Order of two Bloch levels at Z in a tetragonal lattice with space group P4₂22

A particle in the infinite continuum has H = −∇² + V, with

V = −0.3 C₁ − 0.4 C₂ + 0.6 C₃
C₁ = cos x + cos y
C₂ = cos x cos z − cos y cos z
C₃ = sin x sin y sin z

The coordinates are the phases bᵢ·r of the cell's reciprocal basis, so ∇² = ∂x² + ∂y² + 0.75∂z², with energies in units of ħ²b₁²/2m. Reciprocal vectors G = (h, j, l) have integer entries, and |G|² = h² + j² + 0.75l².

At Bloch vector k = (0, 0, 1/2), sector A is even under (x, y, z) → (−y, x, z + π), and odd under (−y, −x, −z + π). Sector B is even under (−y, −x, −z + π), and odd under (−x, y, −z). Bound their lowest levels, E_A and E_B, and Δ = E_B − E_A.

Bounds are rounded outwards (lower ones down, upper ones up), and each term in a sum's upper bound is rounded up. Percentages and bounds on Δ come from the printed numbers.

Term by term V ≥ −(0.3×2 + 0.4×2 + 0.6×1) = −2, and subdividing the cell proves V ≥ v = −0.801.

Sector A has symmetrized waves of kinetic energy 1.1875, 2.1875, 2.6875, …, of which eight are needed.

function | kinetic energy t | mean square
f₁ = sin x cos(z/2) + sin y sin(z/2) | 1.1875 | 1/2
f₂ = cos x sin y sin(z/2) + sin x cos y cos(z/2) | 2.1875 | 1/4
f₃ = sin x cos(3z/2) − sin y sin(3z/2) | 2.6875 | 1/2
f₄ = cos x sin y sin(3z/2) − sin x cos y cos(3z/2) | 3.6875 | 1/4
f₅ = sin 2x cos(z/2) + sin 2y sin(z/2) | 4.1875 | 1/2
f₆ = cos 2x sin y sin(z/2) + sin x cos 2y cos(z/2) | 5.1875 | 1/4
f₇ = sin 2x cos(3z/2) − sin 2y sin(3z/2) | 5.6875 | 1/2
f₈ = cos 2x sin y sin(3z/2) − sin x cos 2y cos(3z/2) | 6.6875 | 1/4

C₁f₁ = f₂ + (1/2) f₅
C₂f₁ = −(1/2) f₂ + (1/2) f₄ + (1/4) f₅ + (1/4) f₇
C₃f₁ = (1/4) f₁ − (1/4) f₃ − (1/4) f₆ − (1/4) f₈
Vf₁ = 0.15 f₁ − 0.1 f₂ − 0.15 f₃ − 0.2 f₄ − 0.25 f₅ − 0.15 f₆ − 0.1 f₇ − 0.15 f₈

So f₁ has energy θ = 1.1875 + 0.15 = 1.3375, and squared couplings (after normalization) w₂ = 0.1²/2 = 0.005, w₃ = 0.15² = 0.0225, w₄ = 0.2²/2 = 0.02, w₅ = 0.25² = 0.0625, w₆ = 0.15²/2 = 0.01125, w₇ = 0.1² = 0.01 and w₈ = 0.15²/2 = 0.01125. Orthogonal to f₁, H ≥ t + v ≥ 2.1875 − 0.801 = 1.3865. By the Schur complement, any E below 1.3865 with Σ w/(t + v − E) ≤ θ − E is a lower bound. At E = 1.22 the sum is 0.005/0.1665 + 0.0225/0.6665 + 0.02/1.6665 + 0.0625/2.1665 + 0.01125/3.1665 + 0.01/3.6665 + 0.01125/4.6665 ≤ 0.031 + 0.034 + 0.013 + 0.029 + 0.004 + 0.003 + 0.003 = 0.117, and θ − E = 0.1175, so E_A ≥ 1.22. Temple's inequality, with variance Σw = 0.1425 and the second level at least 1.3865, gives 1.3375 − 0.1425/0.049 ≥ −1.58. V averages 0 in f₅, so f₁ + u f₅ has energy (1.3375 − 0.5 u + 4.1875 u²)/(1 + u²), and u = 0.087 gives E_A ≤ 1.32.

Sector B starts at t = 1.1875, 2.1875, 2.6875, …, of which eight are needed.

function | t | mean square
g₁ = sin x cos(z/2) − sin y sin(z/2) | 1.1875 | 1/2
g₂ = cos x sin y sin(z/2) − sin x cos y cos(z/2) | 2.1875 | 1/4
g₃ = sin x cos(3z/2) + sin y sin(3z/2) | 2.6875 | 1/2
g₄ = cos x sin y sin(3z/2) + sin x cos y cos(3z/2) | 3.6875 | 1/4
g₅ = sin 2x cos(z/2) − sin 2y sin(z/2) | 4.1875 | 1/2
g₆ = cos 2x sin y sin(z/2) − sin x cos 2y cos(z/2) | 5.1875 | 1/4
g₇ = sin 2x cos(3z/2) + sin 2y sin(3z/2) | 5.6875 | 1/2
g₈ = cos 2x sin y sin(3z/2) + sin x cos 2y cos(3z/2) | 6.6875 | 1/4

C₁g₁ = −g₂ + (1/2) g₅
C₂g₁ = (1/2) g₂ − (1/2) g₄ + (1/4) g₅ + (1/4) g₇
C₃g₁ = −(1/4) g₁ + (1/4) g₃ − (1/4) g₆ − (1/4) g₈
Vg₁ = −0.15 g₁ + 0.1 g₂ + 0.15 g₃ + 0.2 g₄ − 0.25 g₅ − 0.15 g₆ − 0.1 g₇ − 0.15 g₈

Here θ = 1.1875 − 0.15 = 1.0375, and w₂ = 0.1²/2 = 0.005, w₃ = 0.15² = 0.0225, w₄ = 0.2²/2 = 0.02, w₅ = 0.25² = 0.0625, w₆ = 0.15²/2 = 0.01125, w₇ = 0.1² = 0.01 and w₈ = 0.15²/2 = 0.01125. E must stay below 2.1875 − 0.801 = 1.3865. At E = 0.957 the sum is 0.005/0.4295 + 0.0225/0.9295 + 0.02/1.9295 + 0.0625/2.4295 + 0.01125/3.4295 + 0.01/3.9295 + 0.01125/4.9295 ≤ 0.0117 + 0.0243 + 0.0104 + 0.0258 + 0.0033 + 0.0026 + 0.0023 = 0.0804, and θ − E = 0.0805, so E_B ≥ 0.957. Temple's inequality, with variance Σw = 0.1425, gives 1.0375 − 0.1425/0.349 ≥ 0.629. V averages 0 in g₅, so g₁ + u g₅ has energy (1.0375 − 0.5 u + 4.1875 u²)/(1 + u²), and u = 0.079 gives E_B ≤ 1.018.

So far −0.363 ≤ Δ ≤ −0.202, which already puts B lower. Now let P project on a sector's n functions of least kinetic energy, listed above or not. Ritz's upper bound ignores the rest. Schur's lower bound keeps the couplings to them, but lowers V to −0.801 among them. Aronszajn's lowers W = V + 0.801 ≥ 0 to WP(PWP)⁻¹PW, and also bounds the second level, which Temple's inequality needs.

sector | n | Ritz (upper) | Schur | Aronszajn | Temple | (upper − best lower)/splitting | time
A | 1 | 1.34 | 1.22 | 1.23 | −0.50 | 37% | 5 ms
A | 3 | 1.318 | 1.268 | 1.271 | 1.170 | 16% | 5 ms
A | 7 | 1.2879 | 1.2807 | 1.2808 | 1.2523 | 2.4% | 4 ms
A | 18 | 1.281946 | 1.281875 | 1.281876 | 1.281172 | 0.023% | 6 ms
A | 42 | 1.28188179 | 1.28188149 | 1.28188149 | 1.28187616 | 0.00010% | 8 ms
B | 1 | 1.038 | 0.957 | 0.965 | 0.645 | 24% | 4 ms
B | 3 | 1.019 | 0.972 | 0.975 | 0.912 | 15% | 5 ms
B | 7 | 0.9857 | 0.9822 | 0.9823 | 0.9719 | 1.1% | 4 ms
B | 18 | 0.982850 | 0.982794 | 0.982795 | 0.982393 | 0.018% | 5 ms
B | 42 | 0.98279886 | 0.98279869 | 0.98279870 | 0.98279659 | 5.3×10⁻⁵% | 9 ms

Hence −0.29908309 ≤ Δ ≤ −0.29908263, and B is lower. Among all the levels at this k (uncertified), E_A is band 10 and E_B is band 4.

First-order perturbation theory gives Δ = −0.3. Second order gives 1.3375 − 0.005/1 − 0.0225/1.5 − 0.02/2.5 − 0.0625/3 − 0.01125/4 − 0.01/4.5 − 0.01125/5.5 ≈ 1.281586 for A, which is provably too low, by about 0.099% of |Δ|. For B it gives 1.0375 − 0.005/1 − 0.0225/1.5 − 0.02/2.5 − 0.0625/3 − 0.01125/4 − 0.01/4.5 − 0.01125/5.5 ≈ 0.981586, which is provably too low, by about 0.41% of |Δ|.

Against E_B ≈ 0.982799, at n = 7 the Ritz value, 0.985687, is 0.002888 too high and the Schur bound, 0.982287, is 0.000512 too low. The omitted part of the state has mean kinetic energy 6.3 and mean potential −0.02 (uncertified), where the bound assumes −0.801. Giving every omitted function the least of their kinetic energies, 5.6875, makes the Schur bound 0.981659, which multiplies its error by 2.2. Using the floor −2 instead makes the Schur bound 0.981024, which multiplies its error by 3.5.